Density-matrix bounds for H₂SiCH⁻ as the orbital space grows

The model geometry is planar Cs, with these bond lengths in Å: Si–C 1.72; C–H1 1.11; Si–H2 1.51; Si–H3 1.54. Angles: H2–Si–C 120°, H3–Si–C 136°, H1–C–Si 112°. Dihedral: H2–Si–C–H1 180°. H(M) is the Coulomb Hamiltonian of 10 electrons in the 5 highest filled orbitals of restricted Hartree–Fock/cc-pVDZ and the first M − 5 of their MP2 natural virtual orbitals, with 7 inner orbitals (6 a′, 1 a″) kept full. This finite model is defined by its integrals in double precision, and its lower bounds say nothing about the continuum.

Orbitals (Cs labels; main atomic weights; outer means beyond the valence shells):
1 (a′): σ(Si–H); Si 3s 30%, H2 1s 19%, H3 1s 17%
2 (a′): σ(Si–H3); Si 3p 35%, H3 1s 30%, C 2p 19%
3 (a′): σ(Si–C, C–H, Si–H); H2 1s 31%, C 2p 27%, Si 3p 23%
4 (a′): on C; C 2p 69%, C 2s 14%
5 (a″): π(Si–C); Si 3p 61%, C 2p 37%
6 (a″): π*(Si–C); C 2p 61%, Si 3p 37%
7 (a′): σ*(Si–C, Si–H3); Si 3s 28%, C 2p 25%, H3 1s 16%, non-valence 12%
8 (a′): σ*(Si–C, Si–H2); Si 3p 30%, C 2p 16%, H2 1s 13%, non-valence 25%
9 (a′): σ*(C–H1, Si–H2); H1 1s 29%, C 2p 16%, Si 3p 14%, non-valence 16%
10 (a′): partly outer
11 (a″): outer

E(M) is its lowest singlet eigenvalue, in millihartree (mEh) from the Hartree–Fock determinant Φ, at −328.4023 hartree. How tight are the lower bounds at M = 6, 7, 8, 9, 10 and 11, and does a bound for one space hold in the next?

Energy bounds are rounded outwards (lower ones down, upper ones up), and the tabulated MP2, CCSD and CCSD(T) energies towards E. The gaps and percentages that follow come from the printed numbers, and are rounded up where marked ≤.

⟨H⟩ is linear in the one- and two-electron density matrices (the moments), so its minimum under conditions that every state obeys is a lower bound, here certified in interval arithmetic. The minimizing moments are called the optimum. With annihilators a, occupations n = a†a and their total N, ⟨B†B⟩ ≥ 0 for any linear combination B of monomials aa (D), a†a† (Q) or a†a (G). For aaa (T1) or a†aa (T2), the three-electron terms cancel in ⟨B†B + BB†⟩ ≥ 0. The moments are spin-invariant, and obey the sum rules ⟨X(N − 10)⟩ = ⟨XS_z⟩ = 0 for X = 1 or a†a.

The MP2 occupations of orbitals 6 to 11 are 0.053, 0.036, 0.023, 0.014, 0.011, 0.0094. Full CI gives the trial states Ψ, which are numerically exact.
M | determinants | totally symmetric singlet functions | distinct moments | E ≤
6 | C(6,5)² = 36 | 13 | 204 | −22.3519
7 | C(7,5)² = 441 | 106 | 365 | −48.0950
8 | C(8,5)² = 3,136 | 616 | 616 | −68.292
9 | C(9,5)² = 15,876 | 2,744 | 990 | −80.90
10 | C(10,5)² = 63,504 | 9,996 | 1,526 | −92.30
11 | C(11,5)² = 213,444 | 30,744 | 2,041 | −101.51

Lower bounds, each with its gap over the correlation energy −E(M) and its seconds (– was not run):
M | DQ | DQG | DQG+T1 | DQG+T1+T2
6 | −22.3520 (≤ 0.00045%, 0.03) | −22.3520 (≤ 0.00045%, 0.05) | −22.3520 (≤ 0.00045%, 0.1) | −22.3520 (≤ 0.00045%, 0.4)
7 | −157.8 (228%, 0.05) | −50.62 (5.3%, 0.1) | −49.766 (3.5%, 0.2) | −48.2217 (0.26%, 1.6)
8 | −367 (437%, 0.1) | −75.16 (10%, 0.2) | −71.97 (5.4%, 0.6) | −68.592 (0.44%, 4.5)
9 | −493 (509%, 0.4) | −96.21 (19%, 0.7) | −87.85 (8.6%, 1.6) | –
10 | −1225 (1227%, 1.3) | −118.5 (28%, 2.0) | −102.59 (11%, 4.1) | –
11 | −1267 (1148%, 3.2) | −133.2 (31%, 3.3) | −115.57 (14%, 8.4) | –
At M = 6 there are only two holes, for which Q is exact.

At M = 7 (moments are uncertified), the DQG optimum violates T1, for example on orbitals 4 [on C], 5 [π(Si–C)], 6 [π*(Si–C)] and 7 [σ*(Si–C, Si–H3)]. Take B₁ = a₆↓a₆↑a₄↑, B₂ = a₇↑a₆↓a₅↑ and B₃ = a₆↓a₅↑a₄↑ (braces are anticommutators).
rounded mean of | Ψ | DQG
{B₁†, B₁} = n₄↑n₆↑n₆↓ + (1−n₄↑)(1−n₆↑)(1−n₆↓) = 1 − n₄↑ − n₆↑ − n₆↓ + n₄↑n₆↑ + n₄↑n₆↓ + n₆↑n₆↓ | 0.03823 | 0.04197
{B₂†, B₂} = n₅↑n₆↓n₇↑ + (1−n₅↑)(1−n₆↓)(1−n₇↑) | 0.01411 | 0.01451
{B₃†, B₃} = n₄↑n₅↑n₆↓ + (1−n₄↑)(1−n₅↑)(1−n₆↓) | 0.00858 | 0.00804
{B₁†, B₂} = −[n₆↓ + (1−n₆↓)]a†₄↑a†₆↑a₇↑a₅↑ = −a†₄↑a†₆↑a₇↑a₅↑ | 0.01647 | 0.01874
{B₁†, B₃} = [n₄↑n₆↓ − (1−n₄↑)(1−n₆↓)]a†₆↑a₅↑ = −(1 − n₄↑ − n₆↓)a†₆↑a₅↑ | 0.01037 | 0.01339
{B₂†, B₃} = [n₅↑n₆↓ − (1−n₅↑)(1−n₆↓)]a†₇↑a₄↑ = −(1 − n₅↑ − n₆↓)a†₇↑a₄↑ | 0.00128 | 0.00023
For B = 2B₁ − 2B₂ − 3B₃, the last column gives ⟨B†B + BB†⟩ = 4×0.04197 + 4×0.01451 + 9×0.00804 − 8×0.01874 − 12×0.01339 + 12×0.00023 = −0.00956, against 0.04574 in Ψ. Alone, this 3×3 block gains next to nothing.

At M = 7, the DQG optimum violates T2, for example on orbitals 4 [on C], 5 [π(Si–C)], 6 [π*(Si–C)] and 7 [σ*(Si–C, Si–H3)]. Take B₁ = a†₆↓a₇↑a₅↑, B₂ = a†₆↓a₆↑a₄↑ and B₃ = a†₆↓a₇↑a₆↑.
rounded mean of | Ψ | DQG
{B₁†, B₁} = n₅↑(1−n₆↓)n₇↑ + (1−n₅↑)n₆↓(1−n₇↑) = n₆↓ − n₅↑n₆↓ + n₅↑n₇↑ − n₆↓n₇↑ | 0.0398 | 0.0426
{B₂†, B₂} = n₄↑n₆↑(1−n₆↓) + (1−n₄↑)(1−n₆↑)n₆↓ | 0.0140 | 0.0134
{B₃†, B₃} = n₆↑(1−n₆↓)n₇↑ + (1−n₆↑)n₆↓(1−n₇↑) | 0.0072 | 0.0067
{B₁†, B₂} = [(1−n₆↓) + n₆↓]a†₅↑a†₇↑a₆↑a₄↑ = a†₅↑a†₇↑a₆↑a₄↑ | −0.0165 | −0.0187
{B₁†, B₃} = [(1−n₆↓)n₇↑ − n₆↓(1−n₇↑)]a†₅↑a₆↑ = −(n₆↓ − n₇↑)a†₅↑a₆↑ | −0.0103 | −0.0131
{B₂†, B₃} = −[n₆↑(1−n₆↓) − (1−n₆↑)n₆↓]a†₄↑a₇↑ = −(n₆↑ − n₆↓)a†₄↑a₇↑ | 0.0013 | 0.0001
For B = 2B₁ + 2B₂ + 3B₃, the last column gives ⟨B†B + BB†⟩ = 4×0.0426 + 4×0.0134 + 9×0.0067 − 8×0.0187 − 12×0.0131 + 12×0.0001 = −0.0213, against 0.0400 in Ψ. Alone, this 3×3 block gives E ≥ −50.58, closing 1.6% of the gap.

At M = 8, the DQG optimum violates T1, for example on orbitals 2 [σ(Si–H3)], 4 [on C], 7 [σ*(Si–C, Si–H3)] and 8 [σ*(Si–C, Si–H2)]. Take B₁ = a₇↑a₄↑a₂↑ and B₂ = a₈↑a₄↑a₂↑.
rounded mean of | Ψ | DQG
{B₁†, B₁} = n₂↑n₄↑n₇↑ + (1−n₂↑)(1−n₄↑)(1−n₇↑) = 1 − n₂↑ − n₄↑ − n₇↑ + n₂↑n₄↑ + n₂↑n₇↑ + n₄↑n₇↑ | 0.0052 | 0.0044
{B₂†, B₂} = n₂↑n₄↑n₈↑ + (1−n₂↑)(1−n₄↑)(1−n₈↑) | 0.0036 | 0.0025
{B₁†, B₂} = [n₂↑n₄↑ − (1−n₂↑)(1−n₄↑)]a†₇↑a₈↑ = −(1 − n₂↑ − n₄↑)a†₇↑a₈↑ | −0.0035 | −0.0042
In the last column the cross term's size exceeds the Cauchy–Schwarz limit √(0.0044×0.0025) = 0.0033. For B = B₁ + B₂, ⟨B†B + BB†⟩ = 0.0044 + 0.0025 − 2×0.0042 = −0.0015, against 0.0018 in Ψ. Alone, this 2×2 block gives E ≥ −75.09, closing 1.0% of the gap.

At M = 8, the DQG optimum violates T2, for example on orbitals 4 [on C], 6 [π*(Si–C)], 7 [σ*(Si–C, Si–H3)] and 8 [σ*(Si–C, Si–H2)]. Take B₁ = a†₆↓a₆↑a₄↑, B₂ = a†₇↓a₈↑a₄↑ and B₃ = a†₇↓a₇↑a₄↑.
rounded mean of | Ψ | DQG
{B₁†, B₁} = n₄↑n₆↑(1−n₆↓) + (1−n₄↑)(1−n₆↑)n₆↓ = n₆↓ + n₄↑n₆↑ − n₄↑n₆↓ − n₆↑n₆↓ | 0.0154 | 0.0179
{B₂†, B₂} = n₄↑(1−n₇↓)n₈↑ + (1−n₄↑)n₇↓(1−n₈↑) | 0.0104 | 0.0089
{B₃†, B₃} = n₄↑n₇↑(1−n₇↓) + (1−n₄↑)(1−n₇↑)n₇↓ | 0.0050 | 0.0036
{B₁†, B₂} = [n₄↑ + (1−n₄↑)]a†₆↑a†₇↓a₈↑a₆↓ = a†₆↑a†₇↓a₈↑a₆↓ | 0.0004 | −0.0002
{B₁†, B₃} = [n₄↑ + (1−n₄↑)]a†₆↑a†₇↓a₇↑a₆↓ = a†₆↑a†₇↓a₇↑a₆↓ | −0.0039 | −0.0052
{B₂†, B₃} = [n₄↑(1−n₇↓) − (1−n₄↑)n₇↓]a†₈↑a₇↑ = (n₄↑ − n₇↓)a†₈↑a₇↑ | −0.0053 | −0.0061
For B = B₁ + 2B₂ + 3B₃, the last column gives ⟨B†B + BB†⟩ = 0.0179 + 4×0.0089 + 9×0.0036 − 4×0.0002 − 6×0.0052 − 12×0.0061 = −0.0193, against 0.0166 in Ψ. Alone, this 3×3 block gives E ≥ −75.08, closing 1.2% of the gap.

The best bounds enclose the fall in E at each step. The last two columns name the first trial state that lies below the smaller space's lower bound.
step | at least | at most | undercuts DQG | undercuts DQ
6 → 7 | −22.3520 − (−48.0950) = 25.743 | −22.3519 − (−48.2217) = 25.8698 | M = 7 | M = 7
7 → 8 | −48.2217 − (−68.292) = 20.0703 | −48.0950 − (−68.592) = 20.497 | M = 8 | none here
8 → 9 | −68.592 − (−80.90) = 12.308 | −68.292 − (−87.85) = 19.558 | M = 9 | none here
9 → 10 | −87.85 − (−92.30) = 4.45 | −80.90 − (−102.59) = 21.69 | M = 11 | none here
10 → 11 | −102.59 − (−101.51) = −1.08, but 0 since the spaces are nested | −92.30 − (−115.57) = 23.27 | none here | none here
So a bound does not carry over: the best one for M = 6, 7, 8 or 9 is provably false in the next space.

Floating-point approximations, and the side of E(M) on which the bounds put them:
M | MP2 | CCSD | CCSD(T)
6 | −12.1 above | −22.3519 undecided | −22.3519 undecided
7 | −34.4 above | −47.29 above | −47.74 above
8 | −57.2 above | −67.07 above | −67.79 above
9 | −66.9 above | −79.41 above | −80.32 above
10 | −76.1 above | −90.48 above | −91.63 above
11 | −84.0 above | −99.5 above | −100.75 above
With all 35 virtual orbitals, MP2 gives −198.0.